Effective mass along ∇x from the ground state's density, in a tetragonal lattice with space group P4₂22

In the infinite continuum, H = −∇² + (∇²√ρ)/√ρ has ground state √ρ, where

ρ = 1 − 0.15 C₁ + 0.4 C₂ + 0.6 C₃
C₁ = cos x + cos y
C₂ = cos x cos z − cos y cos z
C₃ = sin x sin y sin z

The coordinates are the phases of the reciprocal basis vectors, in which ∇² = ∂x² + ∂y² + 0.25∂z². For small k along ∇x the lowest band is φ|k|². Bound φ = m/m*, which is also a mean-field condensate's superfluid fraction at this density.

Bounds are rounded outwards (lower ones down, upper ones up). Percentages come from the printed numbers.

For periodic u, the state √ρ exp(iκ(x + u)) has energy κ²J, where J = ⟨ρ|∇(x + u)|²⟩ is a mean over the cell. The best u is exact to order κ², so φ = min J. Subdividing the cell proves 0.19 ≤ ρ ≤ 1.81, so φ ≥ 0.19. By Cauchy–Schwarz, any conserved current also gives a lower bound. A uniform one gives φ ≥ 1/⟨1/ρ⟩ ≥ 0.82, and straight streamlines (Leggett) the mean of each line's harmonic mean, φ ≥ 0.89. At fixed x, ρ averages to 1 − 0.15 cos x, so the best u(x) gives the harmonic mean of that, φ ≤ 0.989.

Any u has a residual r = ∇·ρ∇(x + u), and correcting it would lower J by exactly ⟨r (−∇·ρ∇)⁻¹ r⟩. Replacing ρ there by its extremes puts the minimum between J − R/0.19 and J − R/1.81, where R = ⟨r (−∇²)⁻¹ r⟩. These 17 waves are needed, with −∇²f = tf:

wave | t | mean square
f₁ = sin x | 1 | 1/2
f₂ = sin x cos z | 1.25 | 1/4
f₃ = cos x sin y sin z | 2.25 | 1/8
f₄ = sin y sin z | 1.25 | 1/4
f₅ = sin x cos y | 2 | 1/4
f₆ = sin y sin 2z | 2 | 1/4
f₇ = sin x cos y cos z | 2.25 | 1/8
f₈ = sin x cos y cos 2z | 3 | 1/8
f₉ = sin 2x | 4 | 1/2
f₁₀ = sin 2x cos z | 4.25 | 1/4
f₁₁ = sin 2x cos 2z | 5 | 1/4
f₁₂ = cos 2x sin y sin z | 5.25 | 1/8
f₁₃ = cos x sin 2y sin z | 5.25 | 1/8
f₁₄ = cos 2x sin y sin 2z | 6 | 1/8
f₁₅ = cos x sin 2y sin 2z | 6 | 1/8
f₁₆ = sin 2x cos 2y | 8 | 1/4
f₁₇ = sin 2x cos 2y cos 2z | 9 | 1/8

∇x·∇C₁ = −f₁, ∇x·∇C₂ = −f₂ and ∇x·∇C₃ = f₃. So u = 0 has r = 0.15 f₁ − 0.4 f₂ + 0.6 f₃ and R = 0.15²×(1/2)/1 + 0.4²×(1/4)/1.25 + 0.6²×(1/8)/2.25 ≈ 0.06325, giving 0.667 ≤ φ ≤ 0.966, which gains nothing from below. Next vary u in f₁, f₂ and f₃.

−∇·(C₁∇f₁) = f₅ + f₉
−∇·(C₂∇f₁) = −f₇ + f₁₀
−∇·(C₃∇f₁) = −f₁₂
−∇·(C₁∇f₂) = (5/4) f₇ + (9/8) f₁₀
−∇·(C₂∇f₂) = −(1/2) f₅ − (3/4) f₈ + (1/2) f₉ + (5/8) f₁₁
−∇·(C₃∇f₂) = (1/8) f₆ − (5/8) f₁₄
−∇·(C₁∇f₃) = (5/8) f₄ + (13/8) f₁₂ + (13/8) f₁₃
−∇·(C₂∇f₃) = (3/8) f₆ + (7/8) f₁₄ − (7/8) f₁₅
−∇·(C₃∇f₃) = (1/4) f₉ − (5/16) f₁₁ − (1/2) f₁₆ + (9/16) f₁₇

With coefficients c₁, c₂ and c₃, J = 1 − 0.15 c₁ + 0.2 c₂ − 0.15 c₃ + 0.5 c₁² + 0.3125 c₂² + 0.28125 c₃². Near its minimum, u = 0.15 f₁ − 0.32 f₂ + 0.27 f₃ has J ≈ 0.9368 and
r = −0.0075 f₃ + 0.0253125 f₄ − 0.0415 f₅ − 0.0165 f₆ − 0.096 f₈ + 0.046 f₉ − 0.114 f₁₀ + 0.130625 f₁₁ + 0.1558125 f₁₂ + 0.0658125 f₁₃ − 0.2145 f₁₄ + 0.0945 f₁₅ + 0.081 f₁₆ − 0.091125 f₁₇.
Then R ≈ 0.00479 (its largest parts being 20% from f₁₄, 18% from f₁₁ and 16% from f₁₀), so 0.911 ≤ φ ≤ 0.935. The best u has the symmetry of ∇x·∇ρ, and all such waves up to a cutoff give:

symmetrized waves in u | J ≤ | φ ≥ | φ ≤ | width/(1 − φ) | time
8 with t ≤ 2.25 | 0.937 | 0.912 | 0.934 | 32% | 1 ms
23 with t ≤ 5 | 0.934 | 0.920 | 0.933 | 19% | 5 ms
55 with t ≤ 9 | 0.9315 | 0.9293 | 0.9312 | 2.7% | 2 ms
123 with t ≤ 15.25 | 0.93096 | 0.93068 | 0.93094 | 0.38% | 7 ms
280 with t ≤ 26 | 0.930898 | 0.930869 | 0.930895 | 0.038% | 10 ms
454 with t ≤ 36.25 | 0.9308910 | 0.9308868 | 0.9308905 | 0.0054% | 30 ms

So 1.0742402 ≤ m*/m ≤ 1.0742445. Second order in ρ − 1 gives 1 − 0.06325, which is provably too high, by about 8.5% of 1 − φ. Along ∇z, φ lies in [0.9771, 0.9772], so that direction is lighter.

Changing the modulation gives:

ρ | second order | certified φ
1 − 0.075 C₁ + 0.2 C₂ + 0.3 C₃ | 0.9842 | [0.9838, 0.9839]
1 + 0.4 C₂ + 0.6 C₃ | 0.9480 | [0.9439, 0.9440]
1 − 0.15 C₁ + 0.6 C₃ | 0.9688 | [0.9672, 0.9673]
1 − 0.15 C₁ + 0.4 C₂ | 0.9568 | [0.9535, 0.9536]